Proving Temple's hypothesis for ¹A₁, ³B₂ and ³A₁ in two electrons on charges 1, 1 and 1/2 (equilateral triangle, R = 3 bohr)

Two electrons move in the continuum around fixed point charges: X(1), X(2) and X(3) form an equilateral triangle of side R, where R = 3. In atomic units Ĥ = h₁ + h₂ + 1/r₁₂, with h = −∇²/2 − 1/r_X(1) − 1/r_X(2) − (1/2)/r_X(3). Energies omit the Coulomb energy among the centres, 2·(1/2)/3 + 1/3 ≈ 0.667. The point group is C2v, with X(1) at (0, 1.50, −0.52), X(2) at (0, −1.50, −0.52) and X(3) at (0, 0, 2.08). In each of the sectors ¹A₁ (totally symmetric), ³B₂ (transforming like y) and ³A₁, the levels are E₀ ≤ E₁ ≤ …, with each multiplet counted once. How much repulsion must a bound on E₁ keep for Temple's inequality to bound E₀?

Bounds are rounded outwards (lower ones and ρ down, upper ones up). Gaps and widths come from the printed numbers, and the gaps are rounded up.

For a normalized ψ of K symmetrized correlated Gaussians, λ = ⟨Ĥ⟩ is an upper bound and r = (Ĥ − λ)ψ is the residual. If λ < ρ ≤ E₁, then (Ĥ − E₀)(Ĥ − ρ) ≥ 0, which gives Temple's E₀ ≥ λ − ‖r‖²/(ρ − λ). Even with half its kinetic energy, h is certified to stay above −1.62. So with T the electrons' kinetic energy and any s > 0, Ĥ + c ≥ (T + s)/2 for c = 3.24 + s/2. Dividing the product by Ĥ + c discounts the residual's short wavelengths, and gives the weighted bound E₀ ≥ λ − μ(ρ + c)/(ρ − λ) for a certified μ ≥ 2⟨r|(T + s)⁻¹|r⟩. Both norms are rounded up far enough to cover the rounding of λ.

The states of h below −0.155 are counted by the eigenvalues above 1 of its Birman–Schwinger kernel. Expanding that in 1518 Sturmians, with a bound on the rest, shows that eigenvalue number 30 is at most 0.957, so there are only 29: 12×a₁ + 7×b₂ + 7×b₁ + 3×a₂. Gaussian orbitals |i⟩ approximate those, and 3×a₁ + 2×b₂ + a₂ + 2×b₁ more allow for correlation. Bounds on their residuals prove h ≥ Σ eᵢ|i⟩⟨i| − 0.155(1 − P), where P projects on all 37. These are the main ones used below, with their radius about the centre of charge, their mean inverse distance from each kind of centre (which shows where they sit) and their e:

orbital | √⟨r²⟩ | ⟨1/r_X(1)⟩ | ⟨1/r_X(3)⟩ | e
1a₁ | 1.94 | 0.68 | 0.39 | −1.0956
1b₂ | 2.33 | 0.72 | 0.33 | −0.8624
2a₁ | 2.89 | 0.37 | 0.65 | −0.6380
3a₁ | 4.6 | 0.29 | 0.24 | −0.4324
4a₁ | 4.0 | 0.34 | 0.28 | −0.3915
2b₂ | 4.6 | 0.28 | 0.29 | −0.3706
3b₂ | 5.4 | 0.26 | 0.19 | −0.3343
5a₁ | 4.9 | 0.24 | 0.26 | −0.3222
6a₁ | 6.4 | 0.20 | 0.25 | −0.2941
7a₁ | 8.6 | 0.16 | 0.15 | −0.2307
4b₂ | 8.5 | 0.16 | 0.16 | −0.2035
5b₂ | 7.7 | 0.17 | 0.17 | −0.2032

Without repulsion a configuration has its bare energy, the sum of its e. A state with an electron outside P is only known to lie above −1.0956 − 0.155 = −1.2506, a ceiling on every bound from these orbitals. Bazley's projection restores part of the repulsion: by Cauchy–Schwarz, 1/r₁₂ is at least the operator that is (Q r₁₂ Q)⁻¹ on a set Q of configurations and 0 elsewhere, so that replacement lowers every level. A bound is set either by an eigenvalue of the matrix inside Q or by something left outside. Q starts from the lowest two configurations. Each later step adds the lowest one outside if that holds the bound down, and otherwise the one that gains most at that step. The first few give a certificate: with their bare energies D on a diagonal and a rounded matrix M ≥ Q r₁₂ Q, completing squares in D + M⁻¹ − x leaves as many negative ones as there are eigenvalues below x. That is done with the exact M⁻¹ and shown rounded, without terms under 0.0005, and rounding M and x can leave it a little below the table's row for the same configurations. The conclusions use each table's last row, and not these short certificates. Each table also shows how far below λ the two bounds on E₀ fall with that ρ, rounded up.

¹A₁ has 15·16/2 (a₁⊗a₁) + 9·10/2 (b₂⊗b₂) + 9·10/2 (b₁⊗b₁) + 4·5/2 (a₂⊗a₂) = 220 configurations. With K = 256 (72 s), λ = −1.74864203, ‖r‖² = 0.00423, s = 1, c = 3.74 and μ = 5.73×10⁻⁷.

added to Q | its bare energy | ρ set by | ρ | ρ − λ | Temple gap | weighted gap
nothing |  | 1a₁ 2a₁ | −1.734 | 0.01464203 | 0.289 | 0.00007851
(1a₁)² | −1.0956 − 1.0956 = −2.1912 | 1a₁ 2a₁ | −1.734 | 0.01464203 | 0.289 | 0.00007851
1a₁ 2a₁ | −1.0956 − 0.6380 = −1.7336 | (1b₂)² | −1.725 | 0.02364203 | 0.179 | 0.00004884
(1b₂)² | −0.8624 − 0.8624 = −1.7248 | 1a₁ 3a₁ | −1.528 | 0.22064203 | 0.0192 | 0.00000575
1a₁ 3a₁ | −1.0956 − 0.4324 = −1.5280 | 1a₁ 4a₁ | −1.488 | 0.26064203 | 0.0163 | 0.00000496
1a₁ 4a₁ | −1.0956 − 0.3915 = −1.4871 | 1a₁ 5a₁ | −1.418 | 0.33064203 | 0.0128 | 0.00000403
1a₁ 5a₁ | −1.0956 − 0.3222 = −1.4178 | Q's matrix | −1.417 | 0.33164203 | 0.0128 | 0.00000402
all 220 |  | Q's matrix | −1.405 | 0.34364203 | 0.0124 | 0.00000390

Dropping the repulsion already gives ρ > λ. For the first three, with x = −1.418:

rows of M | rows of M⁻¹, to four decimals | diagonal of D + M⁻¹ − x
2.48  −0.15  −0.68 | 0.4332  0.0271  0.1033 | −0.3400
−0.15  3.08  −0.18 | 0.0271  0.3276  0.0267 | 0.0120
−0.68  −0.18  2.90 | 0.1033  0.0267  0.3707 | 0.0639

The quadratic form is about −0.340(v₁ − 0.080v₂ − 0.304v₃)² + 0.0953(v₃ + 0.367v₂)² + 0.0013v₂². Outside Q nothing is below 1a₁ 3a₁ at −1.5280, so E₁ ≥ −1.528.

³B₂ has 15·9 (a₁⊗b₂) + 9·4 (b₁⊗a₂) = 171 configurations. With K = 256 (78 s), λ = −1.64011883, ‖r‖² = 0.00422, s = 1, c = 3.74 and μ = 3.27×10⁻⁷.

added to Q | its bare energy | ρ set by | ρ | ρ − λ | Temple gap | weighted gap
nothing |  | 1b₂ 2a₁ | −1.501 | 0.13911883 | 0.0304 | 0.00000527
1a₁ 1b₂ | −1.0956 − 0.8624 = −1.9580 | 1b₂ 2a₁ | −1.501 | 0.13911883 | 0.0304 | 0.00000527
1b₂ 2a₁ | −0.8624 − 0.6380 = −1.5004 | 1a₁ 2b₂ | −1.467 | 0.17311883 | 0.0244 | 0.00000430
1a₁ 2b₂ | −1.0956 − 0.3706 = −1.4662 | 1a₁ 3b₂ | −1.430 | 0.21011883 | 0.0201 | 0.00000360
1a₁ 3b₂ | −1.0956 − 0.3343 = −1.4299 | 1a₁ 4b₂ | −1.300 | 0.34011883 | 0.0125 | 0.00000235
1a₁ 4b₂ | −1.0956 − 0.2035 = −1.2991 | 1a₁ 5b₂ | −1.299 | 0.34111883 | 0.0124 | 0.00000234
1a₁ 5b₂ | −1.0956 − 0.2032 = −1.2988 | 1b₂ 3a₁ | −1.295 | 0.34511883 | 0.0123 | 0.00000232
all 171 |  | Q's matrix | −1.262 | 0.37811883 | 0.0112 | 0.00000215

Dropping the repulsion already gives ρ > λ. For the first three, with x = −1.26:

rows of M | rows of M⁻¹, to four decimals | diagonal of D + M⁻¹ − x
3.40  −0.01  −0.29 | 0.2956  −0.0003  0.0179 | −0.4024
−0.01  3.65  0.22 | −0.0003  0.2747  −0.0127 | 0.0343
−0.29  0.22  4.78 | 0.0179  −0.0127  0.2109 | 0.0047

The quadratic form is about −0.402(v₁ + 0.001v₂ − 0.045v₃)² + 0.0343(v₂ − 0.369v₃)² + 0.0008v₃². Outside Q nothing is below 1a₁ 3b₂ at −1.4299, so E₁ ≥ −1.4299.

³A₁ has 15·14/2 (a₁⊗a₁) + 9·8/2 (b₂⊗b₂) + 9·8/2 (b₁⊗b₁) + 4·3/2 (a₂⊗a₂) = 183 configurations. With K = 256 (78 s), λ = −1.4363094, ‖r‖² = 0.00460, s = 1, c = 3.74 and μ = 2.27×10⁻⁶.

added to Q | its bare energy | ρ set by | ρ | ρ − λ | Temple gap | weighted gap
nothing |  | 1a₁ 3a₁ | −1.528 | −0.0916906 | no bound | no bound
1a₁ 2a₁ | −1.0956 − 0.6380 = −1.7336 | 1a₁ 4a₁ | −1.488 | −0.0516906 | no bound | no bound
1a₁ 3a₁ | −1.0956 − 0.4324 = −1.5280 | Q's matrix | −1.456 | −0.0196906 | no bound | no bound
1a₁ 4a₁ | −1.0956 − 0.3915 = −1.4871 | 1a₁ 5a₁ | −1.418 | 0.0183094 | 0.252 | 0.0002879
1a₁ 5a₁ | −1.0956 − 0.3222 = −1.4178 | 1a₁ 6a₁ | −1.390 | 0.0463094 | 0.0994 | 0.0001152
1a₁ 6a₁ | −1.0956 − 0.2941 = −1.3897 | 1a₁ 7a₁ | −1.327 | 0.1093094 | 0.0421 | 0.0000502
1a₁ 7a₁ | −1.0956 − 0.2307 = −1.3263 | Q's matrix | −1.314 | 0.1223094 | 0.0377 | 0.0000451
all 183 |  | Q's matrix | −1.309 | 0.1273094 | 0.0362 | 0.0000434

In this order it takes three configurations to lift ρ above λ. For the first three, with x = −1.314:

rows of M | rows of M⁻¹, to four decimals | diagonal of D + M⁻¹ − x
3.60  −0.13  0.08 | 0.2782  0.0077  −0.0053 | −0.1414
−0.13  4.66  −0.09 | 0.0077  0.2149  0.0046 | 0.0009
0.08  −0.09  4.10 | −0.0053  0.0046  0.2441 | 0.0710

The quadratic form is about −0.141(v₁ − 0.054v₂ + 0.037v₃)² + 0.0712(v₃ + 0.060v₂)² + 0.0011v₂². Outside Q nothing is below 1a₁ 5a₁ at −1.4178, so E₁ ≥ −1.4178.

Below, E₀ is enclosed by λ and the smallest gap. Separate Ritz calculations bound E₁ from above. The width of E₀'s enclosure is given relative to the ionization energy (the ion's ground energy, from a separate trial function, less this level's upper bound: −1.095 + 1.748 = 0.653 for ¹A₁, −1.095 + 1.640 = 0.545 for ³B₂, −1.095 + 1.436 = 0.341 for ³A₁).

sector | leading configurations of E₀ → E₁ (uncertified) | E₀ | width | E₁ | E₁ − E₀
¹A₁ | (1a₁)² (88%) → 1a₁ 2a₁ (74%) | [−1.74864593, −1.74864203] | 0.00060% | [−1.405, −1.391] | [0.343, 0.358]
³B₂ | 1a₁ 1b₂ (97%) → 1a₁ 2b₂ (61%) | [−1.64012098, −1.64011883] | 0.00039% | [−1.262, −1.258] | [0.378, 0.383]
³A₁ | 1a₁ 2a₁ (94%) → 1a₁ 3a₁ (86%) | [−1.4363528, −1.4363094] | 0.013% | [−1.309, −1.304] | [0.127, 0.133]

The second Ritz value of ψ's Gaussians, −1.249 in ³B₂, is above E₁ and would be a false ρ. The lowest triplet is ³B₂, as the same methods give ³A₁ ≥ −1.4363528, ³B₁ ≥ −1.3473 and at least −1.2506 in every other sector.